Temple–Kato bounds from the top down for a Coulomb-plus-linear potential on the half-line

(a) A particle on the half-line x > 0, with ψ(0) = 0, has H = −d²/dx² + V with V = x/20 − 4/x (ħ²/2m = 1). E₀ < E₁ < … are its levels. Starting from a crude lower bound on E₂, enclose E₁ and then E₀.
(b) As in (a), with V = x/20 − 6/x.

Bounds are rounded outwards (lower ones down, upper ones up). Gaps and percentages come from the rounded numbers as printed.

(a) Writing ψ = xf(x) makes f a radial function in 3 dimensions, with ∇²f = f″ + 2f′/x and weight x².

The Coulomb potential V₀ = −5/x has levels eₙ = −25/(4(n + 1)²). Since
  x(V − V₀ − 4/9) = x²/20 − 4x/9 + 1 = (1/20)(x − 40/9)² + 1/81 ≥ 0
min–max gives E₂ ≥ −25/36 + 4/9 = −1/4.

Write η for a state's mean energy and σ² for its variance. For χ = (x − 1)φ with φ = e^(−x), (H + 1)χ = (x²/20 − x/20)φ. Averaging over the normalized φ², ⟨xⁿ⁺¹⟩/⟨xⁿ⟩ = (n + 3)/2, so ⟨x⟩ = 3/2, ⟨x²⟩ = 3, ⟨x³⟩ = 15/2 and ⟨x⁴⟩ = 45/2. Then
  ‖χ‖² = ⟨x² − 2x + 1⟩ = 3 − 3 + 1 = 1
  (χ, (H + 1)χ) = ⟨x³/20 − x²/10 + x/20⟩ = 3/8 − 3/10 + 3/40 = 3/20
  ‖(H + 1)χ‖² = ⟨x⁴/400 − x³/200 + x²/400⟩ = 9/160 − 3/80 + 3/400 = 21/800
so η₁ = −1 + 3/20 = −17/20 and σ₁² = 21/800 − (3/20)² = 3/800. As (H − E₁)(H + 1/4) ≥ 0, E₁ ≥ −17/20 − (3/800)/(−1/4 + 17/20) = −137/160 = −0.85625.

Now E₁ ≥ −7/8 serves in Temple's inequality for the lowest level. For f = φ = e^(−2x), (H + 4)f = (x/20)φ. Averaging over the normalized φ², ⟨xⁿ⁺¹⟩/⟨xⁿ⟩ = (n + 3)/4, so ⟨x⟩ = 3/4 and ⟨x²⟩ = 3/4. Then
  (f, (H + 4)f) = ⟨x/20⟩ = 3/80
  ‖(H + 4)f‖² = ⟨x²/400⟩ = 3/1600
so η = −4 + 3/80 = −317/80 and σ² = 3/1600 − (3/80)² = 3/6400. Thus E₀ ≥ −317/80 − (3/6400)/(−7/8 + 317/80) = −39151/9880 > −3.962652.

Since E₀ ≤ −317/80, also (H + 317/80)(H − E₁) ≥ 0, and χ gives Kato's E₁ ≤ −17/20 + (3/800)/(−17/20 + 317/80) = −1409/1660 < −0.848795.

So −3.962652 ≤ E₀ ≤ −3.962500, a gap of 0.0038% of the kinetic energy (4.04). Numerically (uncertified) E₀ ≈ −3.9626156. On the same scale the lower bound misses it by 0.00090%, and the upper by 0.0029%. The interval −0.856250 ≤ E₁ ≤ −0.848795, around the numerical −0.8545050, is 0.24% of the numerical spacing.

(b) The Coulomb potential V₀ = −7/x has levels eₙ = −49/(4(n + 1)²). Since
  x(V − V₀ − 4/9) = x²/20 − 4x/9 + 1 = (1/20)(x − 40/9)² + 1/81 ≥ 0
min–max gives E₂ ≥ −49/36 + 4/9 = −11/12 > −15/16.

For χ = (x − 2/3)φ with φ = e^(−3x/2), (H + 2)χ = (x²/20 − 17x/60 + 1/6)φ. Averaging over the normalized φ², ⟨xⁿ⁺¹⟩/⟨xⁿ⟩ = (n + 3)/3, so ⟨x⟩ = 1, ⟨x²⟩ = 4/3, ⟨x³⟩ = 20/9 and ⟨x⁴⟩ = 40/9. Then
  ‖χ‖² = ⟨x² − 4x/3 + 4/9⟩ = 4/3 − 4/3 + 4/9 = 4/9
  (χ, (H + 2)χ) = ⟨x³/20 − 19x²/60 + 16x/45 − 1/9⟩ = 1/9 − 19/45 + 16/45 − 1/9 = −1/15
  ‖(H + 2)χ‖² = ⟨x⁴/400 − 17x³/600 + 349x²/3600 − 17x/180 + 1/36⟩ = 1/90 − 17/270 + 349/2700 − 17/180 + 1/36 = 29/2700
so η₁ = −2 + (−1/15)/(4/9) = −43/20 and σ₁² = (29/2700)/(4/9) − (3/20)² = 1/600. As (H − E₁)(H + 15/16) ≥ 0, E₁ ≥ −43/20 − (1/600)/(−15/16 + 43/20) = −12521/5820 > −2.151375.

Now E₁ ≥ −7/3 serves in Temple's inequality for the lowest level. For f = φ = e^(−3x), (H + 9)f = (x/20)φ. Averaging over the normalized φ², ⟨xⁿ⁺¹⟩/⟨xⁿ⟩ = (n + 3)/6, so ⟨x⟩ = 1/2 and ⟨x²⟩ = 1/3. Then
  (f, (H + 9)f) = ⟨x/20⟩ = 1/40
  ‖(H + 9)f‖² = ⟨x²/400⟩ = 1/1200
so η = −9 + 1/40 = −359/40 and σ² = 1/1200 − (1/40)² = 1/4800. Thus E₀ ≥ −359/40 − (1/4800)/(−7/3 + 359/40) = −71531/7970 > −8.975032.

Since E₀ ≤ −359/40, also (H + 359/40)(H − E₁) ≥ 0, and χ gives Kato's E₁ ≤ −43/20 + (1/600)/(−43/20 + 359/40) < −2.149755.

So −8.975032 ≤ E₀ ≤ −8.975000, a gap of 0.00035% of the kinetic energy (9.02). Numerically (uncertified) E₀ ≈ −8.9750231. On the same scale the lower bound misses it by under 0.0001%, and the upper by 0.00026%. The interval −2.151375 ≤ E₁ ≤ −2.149755, around the numerical −2.1509745, is 0.024% of the numerical spacing.